Matching powers in a factorization for a five-term power-law potential in four dimensions

(a) A particle in four dimensions has H = −∇² + V with V = 4r⁴ + 4r³ + 5r² − 45r/4 − 5/r (ħ²/2m = 1). E₀ is its lowest energy with angular momentum ℓ = 1. Choose the factorization so as to cancel as much of V as possible. Does it give E₀ exactly?
(b) As in (a), with V = 4r⁴ + 4r³ + 5r² − 61r/4 − 7/r and ℓ = 2.
(c) As in (a), with V = 4r⁴ + 4r³ + 5r² − 77r/4 − 9/r and ℓ = 3.

Bounds are rounded outwards (lower ones down, upper ones up). Gaps and percentages come from the rounded numbers as printed.

(a) Writing ψ = rYf(r), with Y a spherical harmonic, makes f a radial function in 6 dimensions, with ∇²f = f″ + 5f′/r and weight r⁵.

For real W(r), integrating ‖f′ + Wf‖² by parts gives H = A†A + U, with A = d/dr + W and U = V + div W − W², where div W = W′ + 5W/r (it is enough to treat f that vanish near r = 0). As A†A ≥ 0, E₀ ≥ inf U, and a number lies under U if the difference can be written with no negative term. Take W = ar² + br + k, and cancel the coefficients in U of
  r⁴: 4 − a² = 0, take a = 2
  r³: 4 − 2ab = 4 − 4b = 0, so b = 1
  r²: −2ak − b² + 5 = 4 − 4k = 0, so k = 1

With W = 2r² + r + 1,
  div W = 14r + 6 + 5/r and W² = 4r⁴ + 4r³ + 5r² + 2r + 1
  U = 3r/4 + 5
  U − 5 = 3r/4 ≥ 0
so E₀ ≥ 5, though not with equality, as U isn't constant.

It pays to cancel less. For W = 99r²/50 + 26r/25 + 51/50,
  div W = 693r/50 + 156/25 + 51/(10r) and W² = 9801r⁴/2500 + 2574r³/625 + 6401r²/1250 + 1326r/625 + 2601/2500
  U = 199r⁴/2500 − 74r³/625 − 151r²/1250 + 1221r/2500 + 12999/2500 + 1/(10r)
  r(U − 67/12) = 199r⁵/2500 − 74r⁴/625 − 151r³/1250 + 1221r²/2500 − 1439r/3750 + 1/10 = (r − 2/3)²[(r − 1)²(199r/2500 + 551/3750) + 97r/3750 + 1171/15000] + 119r³/7500 + 2383r²/135000 ≥ 0
so E₀ ≥ 67/12 > 5.583.

Upper bound. The mean energy of any trial state is at least E₀. The state f = e^(−a²r²/2) has ⟨rⁿ⁺²⟩/⟨rⁿ⟩ = (n + 6)/(2a²) and ⟨r⟩ = 15√π/(16a), and kinetic energy 3a². So ⟨H⟩ = 3a² + 48/a⁴ + 105√π/(8a³) + 15/a² − 675√π/(64a) − 15√π·a/8, which has a minimum near a = 2.03, and a = 2 gives E₀ ≤ 12 + 3 + 105√π/64 + 15/4 − 675√π/128 − 15√π/4 = 75/4 − 945√π/128 < 5.665.

So 5.583 ≤ E₀ ≤ 5.665, a gap of 0.67% of the kinetic energy (12.3). Numerically (uncertified) E₀ ≈ 5.6204. On the same scale the lower bounds 5.000 and 5.583 miss it by 5.0% and 0.30%, and the upper by 0.36%.

(b) Writing ψ = r²Yf(r), with Y a spherical harmonic, makes f a radial function in 8 dimensions, with ∇²f = f″ + 7f′/r and weight r⁷.

For real W(r), integrating ‖f′ + Wf‖² by parts gives H = A†A + U, with A = d/dr + W and U = V + div W − W², where div W = W′ + 7W/r (it is enough to treat f that vanish near r = 0). Take W = ar² + br + k, and cancel the coefficients in U of
  r⁴: 4 − a² = 0, take a = 2
  r³: 4 − 2ab = 4 − 4b = 0, so b = 1
  r²: −2ak − b² + 5 = 4 − 4k = 0, so k = 1

With W = 2r² + r + 1,
  div W = 18r + 8 + 7/r and W² = 4r⁴ + 4r³ + 5r² + 2r + 1
  U = 3r/4 + 7
  U − 7 = 3r/4 ≥ 0
so E₀ ≥ 7, though not with equality, as U isn't constant.

It pays to cancel less. For W = 99r²/50 + 26r/25 + 51/50,
  div W = 891r/50 + 208/25 + 357/(50r) and W² = 9801r⁴/2500 + 2574r³/625 + 6401r²/1250 + 1326r/625 + 2601/2500
  U = 199r⁴/2500 − 74r³/625 − 151r²/1250 + 1121r/2500 + 18199/2500 + 7/(50r)
  r(U − 9623/1250) = 199r⁵/2500 − 74r⁴/625 − 151r³/1250 + 1121r²/2500 − 1047r/2500 + 7/50 = (r − 1)²[(r − 1)²(199r/2500 + 7/50) + r²/20 + 77r/1250] + r⁴/100 ≥ 0
so E₀ ≥ 9623/1250 > 7.698.

Upper bound. The state f = e^(−a²r²/2) has ⟨rⁿ⁺²⟩/⟨rⁿ⟩ = (n + 8)/(2a²) and ⟨r⟩ = 35√π/(32a), and kinetic energy 4a². So ⟨H⟩ = 4a² + 80/a⁴ + 315√π/(16a³) + 20/a² − 2135√π/(128a) − 35√π·a/16, which has a minimum near a = 2.05, and a = 25/12 gives E₀ ≤ 625/36 + 331776/78125 + 6804√π/3125 + 576/125 − 1281√π/160 − 875√π/192 < 7.807.

So 7.698 ≤ E₀ ≤ 7.807, a gap of 0.65% of the kinetic energy (16.7). Numerically (uncertified) E₀ ≈ 7.7170. On the same scale the lower bounds 7.000 and 7.698 miss it by 4.3% and 0.11%, and the upper by 0.54%.

(c) Writing ψ = r³Yf(r), with Y a spherical harmonic, makes f a radial function in 10 dimensions, with ∇²f = f″ + 9f′/r and weight r⁹.

For real W(r), integrating ‖f′ + Wf‖² by parts gives H = A†A + U, with A = d/dr + W and U = V + div W − W², where div W = W′ + 9W/r (it is enough to treat f that vanish near r = 0). Take W = ar² + br + k, and cancel the coefficients in U of
  r⁴: 4 − a² = 0, take a = 2
  r³: 4 − 2ab = 4 − 4b = 0, so b = 1
  r²: −2ak − b² + 5 = 4 − 4k = 0, so k = 1

With W = 2r² + r + 1,
  div W = 22r + 10 + 9/r and W² = 4r⁴ + 4r³ + 5r² + 2r + 1
  U = 3r/4 + 9
  U − 9 = 3r/4 ≥ 0
so E₀ ≥ 9, though not with equality, as U isn't constant.

It pays to cancel less. For W = 49r²/25 + 27r/25 + 1,
  div W = 539r/25 + 54/5 + 9/r and W² = 2401r⁴/625 + 2646r³/625 + 3179r²/625 + 54r/25 + 1
  U = 99r⁴/625 − 146r³/625 − 54r²/625 + 3r/20 + 49/5
  U − 391/40 = (r − 7/6)²(99r²/625 + 17r/125 + 23/1500) + r/1500 + 223/54000 ≥ 0
so E₀ ≥ 391/40 = 9.775.

Upper bound. The state f = e^(−a²r²/2) has ⟨rⁿ⁺²⟩/⟨rⁿ⟩ = (n + 10)/(2a²) and ⟨r⟩ = 315√π/(256a), and kinetic energy 5a². So ⟨H⟩ = 5a² + 120/a⁴ + 3465√π/(128a³) + 25/a² − 24255√π/(1024a) − 315√π·a/128, which has a minimum near a = 2.07, and a = 21/10 gives E₀ ≤ 441/20 + 400000/64827 + 6875√π/2352 + 2500/441 − 5775√π/512 − 1323√π/256 < 9.919.

So 9.775 ≤ E₀ ≤ 9.919, a gap of 0.68% of the kinetic energy (21.3). Numerically (uncertified) E₀ ≈ 9.7976. On the same scale the lower bounds 9.000 and 9.775 miss it by 3.7% and 0.11%, and the upper by 0.57%.